Bounds at every coupling for a Coulomb-plus-linear potential in three dimensions

A particle in three dimensions has H = −∇² + V with V = −4/r + gr (ħ²/2m = 1). E₀ is its lowest energy with angular momentum ℓ = 3. Enclose E₀ for every g > 0 between two values of a single function.

Bounds are rounded outwards (lower ones down, upper ones up). Percentage gaps come from the rounded numbers as printed.

Writing ψ = r³Yf(r), with Y a spherical harmonic, makes f a radial function in 9 dimensions, with ∇²f = f″ + 8f′/r and weight r⁸.

With s = 1/⟨1/r⟩, the square ‖f′ + af‖² ≥ 0 at the best a puts the kinetic energy at or above 16/s², and ⟨r⟩ ≥ s. So E₀ ≥ ε(g), the minimum of Φ(s) = gs − 4/s + 16/s². Setting Φ′ = 0 gives
  g = 32/s³ − 4/s² and ε = 48/s² − 8/s
which is the global minimum, as Φ(t) − ε = (t − s)²[16/s² + gt]/t².

The state f = e^(−ar) with a = 4/s saturates the first inequality, but has ⟨r⟩ = 9/(2a) = 9s/8. So ε(g) ≤ E₀ ≤ ε(9g/8), and as g → ∞ the ratio of the bounds tends to (9/8)^(2/3) ≈ 1.08. At g = 1/10, 1 and 10, Φ is least near s = 4.956, 2.758 and 1.383, and at 9/8 times those couplings near 4.830, 2.667 and 1.333.

At three couplings, the last bounds on E₀ and their gap as a share of the kinetic energy are
g | lower | upper | numerical (uncertified) | kinetic energy (uncertified) | gap
1/10 | 0.339 | 0.402 | 0.393 | 0.677 | 9.3%
1 | 3.41 | 3.75 | 3.68 | 2.21 | 15%
10 | 19.30 | 21.00 | 20.61 | 8.82 | 19%